Second-order bounds on the occupation of π₄ in boratabenzene

Boratabenzene, C₅H₆B⁻, is the planar ring BH–CH–CH–CH–CH–CH, numbered 1 to 6 in that order. The ring atoms lie on a circle in the yz plane, with z pointing from its centre to B1 and numbers increasing from +z towards +y, and outside bonds are radial. Its bonds, and their symmetric copies, are B1–C2 = 1.52, C2–C3 = 1.40, C3–C4 = 1.41, B–H = 1.19 and C–H = 1.09 Å. Ĥ is the Coulomb Hamiltonian of 6 π electrons (36 more are frozen) in 6 orbitals: π₁² π₂² π₃² of Hartree–Fock (RHF) in cc-pVDZ, and the 3 virtual π combinations closest to the STO-3G space. Its rounded integrals define a finite-basis problem, not the continuum one. Energies are in Eh, with totals counted from E(RHF) = −217.524 Eh. The Fock levels are π₁ −0.270 (28% on C4), π₂ −0.132 (26% each on C3 and C5), π₃ −0.067 (32% on C4), π₄ 0.456 (26% each on C2 and C6), π₅ 0.481 (41% on B1) and π₆ 0.682 (29% on B1). Percentages are uncertified weights of orbitals on atoms and, below, of vectors in excitations i → a of the RHF determinant (only the largest are listed).

ψ is the lowest of 95 ¹A₁ states (in C₂v), and A is the occupation of π₄, the number of electrons in that orbital. Operators are projected on these states. Enclose ⟨A⟩ in ψ with a width quadratic in the error of the trial states φ: configuration interaction truncated by excitation rank. A sharp floor under the second level may be used. Bounds are rounded outwards. Widths are taken from the printed bounds; other table entries, intermediate steps and diagnostics use unrounded values.

As exceptions, shares of the width and ratios quoted in the text come from the printed numbers. The bound s on the sine of φ's angle to ψ is rounded up.

The one-electron matrix of A has the rounded eigenvalues 0 (×5), 1. Filling the unrounded ones from either end with 3 pairs gives A₋ = 0 ≤ A ≤ A₊ = 2. The second ¹A₁ level (71% π₃ → π₅), rounded down, is β = 0.278. A verified Cholesky factorization of Ĥ − β plus a rank-one term proves that only ψ lies below it (this step needs the whole matrix, and is not timed below). Let E and a be the means in φ, r = (Ĥ − E)φ, σ = ‖r‖ and f = (A − a)φ. By Temple and Eckart, the sine of φ's angle to ψ is at most s = σ/√(σ² + (β − E)²).

For x ⊥ φ, subtracting [Ĥ, |x⟩⟨φ| − |φ⟩⟨x|] from A leaves ⟨A⟩ unchanged since ψ is an eigenstate (the hypervirial theorem). In φ, the mean becomes a′ = a − 2⟨r, x⟩ and the spread ρ = ‖f − Kx‖, where K is Ĥ − E projected off φ. Splitting ψ along and across φ then puts ⟨A⟩ between a′ ∓ 2sρ + s²(A∓ − a′ ∓ 2σ‖x‖), and solving Kx ≈ f removes the term linear in s.

CISDTQ has E = −0.0533 and σ = 0.006104, so s = 0.006104/√(0.006104² + 0.3313²) ≈ 0.0185. It has a = 0.066021, ‖f‖ = 0.3156 and ⟨r, f⟩ = 0. On f, K has mean 0.75720 and root mean square 0.77893, so the best multiple is x = (0.75720/0.77893²) f = 1.25 f, with ρ = 0.3156×√(1 − (0.75720/0.77893)²) ≈ 0.0740. With x minimizing ρ among m vectors f, Kf, …:
m | ms | ρ | ‖x‖ | a′ | 2sρ | lower | upper
0 | – | 0.316 | 0 | 0.066021 | 0.0116 | 0.054 | 0.079
1 | 0.7 | 0.0740 | 0.394 | 0.066021 | 0.00273 | 0.0632 | 0.0695
2 | 2 | 0.0296 | 0.433 | 0.066129 | 0.00109 | 0.0650 | 0.0679
4 | 4 | 0.00766 | 0.447 | 0.066081 | 0.000282 | 0.0657 | 0.0671
8 | 5 | 0.000522 | 0.450 | 0.066079 | 1.92×10⁻⁵ | 0.06603 | 0.06676
16 | 7 | 8.11×10⁻⁷ | 0.450 | 0.066079 | 2.99×10⁻⁸ | 0.06605 | 0.06674

At m = 8 the bounds are 0.066079 − 1.92×10⁻⁵ − 0.000339×(0.066 + 0.0055) and 0.066079 + 1.92×10⁻⁵ + 0.000339×(1.934 + 0.0055). The two terms in ρ are then 5.3% of the width, against 93% at m = 0. The last x is 51% π₂² → π₄², 14% π₂ π₃ → π₄ π₅ and 7.6% π₃² → π₄², and its largest contributions to a′ − a are 4.3×10⁻⁵ (π₁² π₂² π₃² → π₄² π₅² π₆²) and 1.1×10⁻⁵ (π₁² π₂² π₃ → π₄² π₅ π₆²).

Diagonalization gives 0.06609, from which these errors are counted. Each row uses the first m within 15% of its best width, and the last column divides its width by 0.0661, the distance from RHF's 0 to the uncertified true 0.0661 (A₋ or A₊ marks a bound no better than that):
φ | dimension | σ | s | error of a | of the last a′ | width at m = 0 | m used | lower | upper | relative width
RHF | 1 | 0.206 | 0.596 | −0.066 | −0.066 | 0.72 | 0 | A₋ | 0.72 | 11
CISD | 31 | 0.0585 | 0.176 | −0.0077 | −0.0026 | 0.23 | 4 | 0.057 | 0.128 | 1.1
CISDT | 64 | 0.0520 | 0.156 | −0.0056 | −0.0019 | 0.21 | 4 | 0.058 | 0.115 | 0.86
CISDTQ | 89 | 0.00610 | 0.0185 | −7.0×10⁻⁵ | −1.2×10⁻⁵ | 0.025 | 8 | 0.06603 | 0.06676 | 0.011
CISDTQ5 | 94 | 0.00552 | 0.0167 | −5.3×10⁻⁵ | −8.9×10⁻⁶ | 0.023 | 8 | 0.06604 | 0.06664 | 0.0091

For RHF the commutator gains less than 15%. From CISD to CISDTQ5, s falls 11-fold, the plain width 10-fold and the corrected one 120-fold. The largest changes of occupation from RHF are π₁ −0.030, π₂ −0.060, π₃ −0.052, π₄ +0.066 and π₅ +0.051 (uncertified).